The low levels of Be₂H₃¹⁰⁺ as a piece of the face-centred cubic lattice

Nuclei 1–5, of charges 1, 4, 1, 4, 1, are fixed at (0,0,1), (0,1,0), (0,2,1), (1,2,0) and (2,2,1), in units of 0.8/√2. An electron in ℝ³, at distances r₁, …, r₅ from them, has H = −½Δ − 1/r₁ − 4/r₂ − 1/r₃ − 4/r₄ − 1/r₅ in atomic units. Which levels lie below −6.48, and in what order?

Bounds are rounded outwards (lower ones down, upper ones up). Gaps come from the printed bounds.

The point group Cs makes the sites within {1,5} and {2,4} equivalent. Its 2 symmetry sectors are named here by a function that belongs to each, about the centroid, (s) being the invariant one. The second level of (s) is called 2(s). One s orbital on each of the 5 sites spans 3×(s) and 2×(x+y), and the 15 p orbitals span 8×(s) and 7×(x+y).

The table gives the distances Rᵢⱼ and, from their unrounded values, the potential of the other charges Zⱼ and ⟨H⟩ (rounded up) in each nucleus's own 1s orbital.
site | to 1 | to 2 | to 3 | to 4 | to 5 | Σ Zⱼ/Rᵢⱼ | 1s energy
1 | 0 | 0.8 | 1.13 | 1.39 | 1.6 | 9.40 | −7.38
2 | 0.8 | 0 | 0.8 | 0.8 | 1.39 | 8.22 | −16.1
3 | 1.13 | 0.8 | 0 | 0.8 | 1.13 | 11.8 | −8.24

By Birman–Schwinger, the levels below −(3.6)²/2 are as many as the eigenvalues above 3.6 of Σ ZᵢPᵢₙ/n, where Zᵢ is site i's charge and Pᵢₙ projects on its shell n of Sturmians (hydrogen orbitals with exponent 3.6) in the inner product of −½Δ + 6.48. Past shell N, replacing 1/n by 0 can only lower that count, and by 1/(N+1) only raise it. The larger count is finite once 11/(N+1) < 3.6, from N = 3 on. Interval arithmetic gives these numbers of levels in each sector, and of states in all:
N | (s) | (x+y) | states | time
2 | ≥1 | ≥1 | ≥2 | 10 ms
3 | 3–5 | 1–4 | 4–9 | 30 ms
4 | 4–5 | 1–2 | 5–7 | 40 ms
6 | 5 | 2 | 7 | 0.1 s
So exactly 7 states, not counting spin, lie below −6.48.

Moving the exponent from 3.6 until a count changes encloses each level E.
level | N=4 (0.3 s) | N=6 (0.7 s) | N=10 (13 s) | functions | last gap/(−E)
1(s) | [−18.1, −16.4] | [−17.63, −17.11] | [−17.48, −17.34] | 990 | 0.8%
2(s) | [−9.75, −9.05] | [−9.61, −9.45] | [−9.567, −9.538] | 990 | 0.3%
3(s) | [−9.24, −8.68] | [−9.158, −9.073] | [−9.143, −9.132] | 990 | 0.1%
4(s) | [−7.81, −6.82] | [−7.60, −7.42] | [−7.555, −7.529] | 990 | 0.3%
5(s) | [−7.65, −5.87] | [−7.21, −6.72] | [−7.07, −6.95] | 990 | 2%
1(x+y) | [−15.5, −12.7] | [−14.8, −13.9] | [−14.55, −14.30] | 935 | 2%
2(x+y) | [−7.70, −6.06] | [−7.32, −6.90] | [−7.205, −7.121] | 935 | 1%
Of 10 pairs of levels in different sectors, these columns order 8, 9 and 10. N = 10 proves 1(s) < 1(x+y) < 2(s) < 3(s) < 4(s) < 2(x+y) < 5(s).

The first excitation, to 1(x+y), costs between 2.79 and 3.18.

With all lengths times 2, N = 10 gives 1(s) in [−12.51, −11.91], 1(x+y) in [−12.29, −11.62], 2(s) in [−6.94, −6.74], 3(s) in [−6.310, −6.241], 4(s) in [−6.266, −6.223], 2(x+y) in [−5.62, −5.50] and 5(s) in [−5.45, −5.31]. These enclosures don't show that any pair changes order.